Lowest level of a polyomino of 13 squares with free and hard walls

· A · · ·
B C D E F
G H I J K
L M · · ·

In the union of these 13 unit squares, a particle has the energy ∫|∇ψ|² + ∮αψ², so that ∂ψ/∂n + αψ = 0 on the boundary. Here α = ∞ (hard, ψ = 0) along the top of A, the bottom of IJK and the top of DEF; and α = 0 (free, or Neumann) on every other wall. Bound the lowest eigenvalue λ, in the continuum. Where is the coarse lower bound's slack?

Bounds are rounded outwards (lower ones down, upper ones up). Gaps come from the printed bounds.

Along a straight run of squares, the energy per unit probability is at least the lowest level of an interval with the same length and end coefficients.

direction | runs | length | α at the ends | level ≥
along x | A | 1 | 0, 0 | 0
along x | BCDEF, GHIJK | 5 | 0, 0 | 0
along x | LM | 2 | 0, 0 | 0
along y | ACHM | 4 | 0, ∞ | 0.154
along y | BGL | 3 | 0, 0 | 0
along y | DI, EJ, FK | 2 | ∞, ∞ | 2.467

No square's two runs are cheaper than B's, so slicing gives only λ ≥ 0.

From above, try a piecewise bilinear ψ with these corner values:

 ·  0  0  ·  ·  ·
15  8  0  0  0  0
16 12  5  1  0  0
19 15  0  0  0  0
20 16 14  ·  ·  ·

Summed over A to M, ∫|∇ψ|² = (256 + 228 + 460 + 94 + 4 + 0 + 150 + 796 + 94 + 4 + 0 + 102 + 940)/6 = 1564/3 and ∫ψ² = (256 + 5964 + 1636 + 124 + 4 + 0 + 8724 + 2686 + 124 + 4 + 0 + 11076 + 4984)/36 = 17791/18. So λ ≤ 9384/17791 ≤ 0.5275.

Hersch's method gives each shared edge its own number p, and adds p∫ψ² over that edge to the energy on one side and −p∫ψ² on the other, which changes nothing in total. Each square then separates into intervals with these Robin coefficients at their ends (α at walls), and λ is at least the lowest square's level. The table gives each interval's two coefficients and its ground state, with rounded constants and coordinates measured within the square, and adds up the exact levels, each rounded down.

square | x ends: ground state | y ends: ground state | level ≥
A | (0, 0): 1 | (−0.9, ∞): sin(0.542(1−y)) | 0.294
B | (0, 0.6): cos(0.705x) | (−0.21, 0): cosh(0.475(1−y)) | 0.497 − 0.226 = 0.271
C | (−0.6, 1.17): sinh(0.333(1−x) + 0.29) | (−0.22, 0.9): cos(0.625y + 0.34) | −0.112 + 0.390 = 0.278
D | (−1.17, 1.51): sinh(1.14(1−x) + 0.98) | (−0.41, ∞): sin(1.26(1−y)) | −1.292 + 1.575 = 0.283
E | (−1.51, 1.33): cosh(1.52(1−x) + 1.4) | (0.07, ∞): sin(1.61(1−y)) | −2.310 + 2.605 = 0.295
F | (−1.33, 0): cosh(1.48(1−x)) | (−0.01, ∞): sin(1.56(1−y)) | −2.180 + 2.447 = 0.267
G | (0, 0.25): cos(0.480x) | (−0.14, 0.21): cos(0.199y + 0.61) | 0.230 + 0.039 = 0.269
H | (−0.25, 1.7): sin(0.825(1−x) + 0.45) | (−0.49, 0.22): cosh(0.643(1−y) + 0.36) | 0.680 − 0.415 = 0.265
I | (−1.7, 1.42): cosh(1.71(1−x) + 1.2) | (∞, 0.41): sin(1.80y) | −2.926 + 3.223 = 0.297
J | (−1.42, 1.34): cosh(1.43(1−x) + 1.7) | (∞, −0.07): sin(1.52y) | −2.031 + 2.325 = 0.294
K | (−1.34, 0): cosh(1.48(1−x)) | (∞, 0.01): sin(1.58y) | −2.206 + 2.487 = 0.281
L | (0, 0.14): cos(0.366x) | (0, 0.14): cos(0.366y) | 0.133 + 0.133 = 0.266
M | (−0.14, 0): cosh(0.383(1−x)) | (0, 0.49): cos(0.648y) | −0.147 + 0.419 = 0.272

Hence λ ≥ 0.265, set by H. Subdividing tightens this. Each row below uses the optimal p on its grid for the lower bound, and Rayleigh–Ritz with piecewise biquadratic functions for the upper one. Graded parts grow as 1:3:5:… from both ends.

parts per side | numbers p | functions | lower | upper | gap/upper | time
1 | 17 | 54 | 0.270 | 0.419 | 36% | 7 ms
2 equal | 86 | 214 | 0.298 | 0.396 | 25% | 20 ms
4 graded | 380 | 846 | 0.329 | 0.375 | 12% | 40 ms
8 graded | 1592 | 3358 | 0.347 | 0.367 | 5.4% | 0.1 s
16 graded | 6512 | 13374 | 0.3553 | 0.3634 | 2.2% | 0.9 s

With undivided squares, the best p makes all 13 levels equal, and their Lagrange multipliers act as probabilities. On the best trial state the 13 inequalities have a total slack of 0.3634 − 0.270 ≈ 0.093. The shares, uncertified, are:

square | multiplier | trial probability | slack
L | 25.8% | 28.3% | 1.3%
G | 20.0% | 21.6% | 1.5%
M | 21.4% | 18.3% | 43.3%
B | 14.3% | 15.1% | 2.7%
H | 10.6% | 9.5% | 22.9%
C | 5.2% | 5.1% | 5.6%
A | 0.9% | 0.8% | 8.0%
I | 1.0% | 0.7% | 12.2%
D | 0.7% | 0.5% | 2.5%
the other four together | 0.1% | 0.1% | <0.1%